Can H₅⁴⁺ as a centred square hold together at any size?

Nucleus 1 (charge 1) is at (0,0,0); nuclei 2–5 (charge 1) are at height z = 0, a from the z axis, at azimuths 0°, 90°, 180° and 270°. They are held fixed. An electron in ℝ³, at distances r₁, …, r₅ from them, has H = −½Δ − 1/r₁ − … − 1/r₅ in atomic units. Does its ground energy E(a), plus the nuclear repulsion, ever fall below hydrogen's −0.5? If the charges are multiplied by t, below which t* does some size fall under the scaled atom's −0.5t²?

Bounds are rounded outwards (lower ones down, upper ones up), with coefficients of −1/a² rounded up and sizes after "up to" rounded down. The gap comes from the printed bounds.

The point group D₄h makes the sites within {2–5} equivalent. The repulsion is u/a with u = 4/1 + 4/1.41 + 2/2, which with exact distances is between 7.82 and 7.83. So H₅⁴⁺ can be bound only where B = a(−0.5 − E) exceeds u.

Large a. For any vector field F, ‖∇ψ + Fψ‖² ≥ 0 shows that E is above the least value of W = potential + ½div F − ½F². Take F radial, of size Z(1 − r²/(0.5a)²), within 0.5a of each nucleus Z, and zero elsewhere. There the other charges Z′, at distances xa, attract by at most Φ/a + Gr/a², with Φ = Σ Z′/x and G = Σ Z′/(x(x − 0.5)). So W ≥ −Z²/2 − Φ/a − Gr/a² + (Z²r²/2 − 2Zr)/(0.5a)². Minimizing over r leaves −Z²/2 − Φ/a − (2 + 0.25G/Z)²/(0.5a²). Outside, W is harmonic, and it jumps up on leaving a sphere, so it is no lower. With exact distances and Φ and G rounded up, E is above the least of these:
site 1: Φ = 4/1 ≈ 4 and G = 4/(1×0.5) ≈ 8, giving −0.5 − 4/a − 32/a²;
site 2: Φ = 1/1 + 2/1.41 + 1/2 ≈ 2.92 and G = 1/(1×0.5) + 2/(1.41×0.914) + 1/(2×1.5) ≈ 3.89, giving −0.5 − 2.92/a − 17.7/a².

Small a. E rises with a (Lieb–Simon) from the united atom's −12.5, so B ≤ u up to a = 7.82/12 ≥ 0.65. Birman–Schwinger floors carry that on. They keep 6 shells of Sturmians a site, and overstate the attraction by giving all later shells the next one's strength, 1/7:
E(0.65) ≥ −5.34 covers a ≤ 7.82/4.84, so up to 1.6.
E(1.6) ≥ −2.94 covers a ≤ 7.82/2.44, so up to 3.2.
E(3.2) ≥ −1.8 covers a ≤ 7.82/1.3, so up to 6.
E(6) ≥ −1.3 covers a ≤ 7.82/0.8, so up to 9.7.
From 9.7 on, the large-a formula gives B ≤ 7.3 ≤ 7.82. So no size of this H₅⁴⁺ is bound. With 1, 2, 3 and 4 shells the steps only get to 1.9, 3.4, 5.1 and 6.9. It takes 4 steps with 6 shells (70 ms) and 4 steps with 8 shells (0.1 s).

Charges times t, at size a/t, have t² times the energy and t³ times the repulsion, so t* = sup B/u. (Below it the cluster beats one atom and bare nuclei, though it may still break up in other ways.) The floors below use 20 shells, or where starred Neumann bracketing with a sphere around each nucleus. Between rows E rises, and a²E lies above its chord, being a minimum of functions linear in a. That gives a ceiling on B throughout the stretch from the row before. The last column, from Gaussians, is uncertified.
a | E ≥ | B ≤ | B ≤, throughout | B ≈
0.5 | −6.194 | 2.85 | 3.10 | 2.85
1 | −4.062 | 3.57 | 3.57 | 3.56
1.5 | −3.069 | 3.86 | 3.86 | 3.85
2 | −2.492 | 3.99 | 3.99 | 3.98
2.5 | −2.116 | 4.04 | 4.05 | 4.04
3 | −1.852 | 4.06 | 4.07 | 4.05
4 | −1.512 | 4.05 | 4.09 | 4.04
5 | −1.306 | 4.03 | 4.07 | 4.02
6 | −1.172 | 4.04 | 4.06 | 4.01
8 | −1.007 | 4.06 | 4.12 | 4.00
10 | −0.9102 | 4.11 | 4.14 | 4.00
12 | −0.8482 | 4.18 | 4.20 | 4.00
15 | −0.7899 | 4.35 | 4.38 | 4.00
20 | −0.7398 | 4.80 | 4.84 | 4.00
25 | −0.7071* | 5.18 | 5.20 | 4.00
30 | −0.6671* | 5.02 | 5.23 | 4.00
Beyond 30, the large-a formula gives B ≤ 5.07. At a = 3 a Sturmian trial function has E ≤ −1.849, so B reaches 4.04. The ceiling 5.23 comes from 25 ≤ a ≤ 30, where B is really about 4.00, so most of the slack there is in the floors. So 4.04/7.83 ≤ t* ≤ 5.23/7.82, or t* is in [0.515, 0.669], a gap of 30% of the lower end.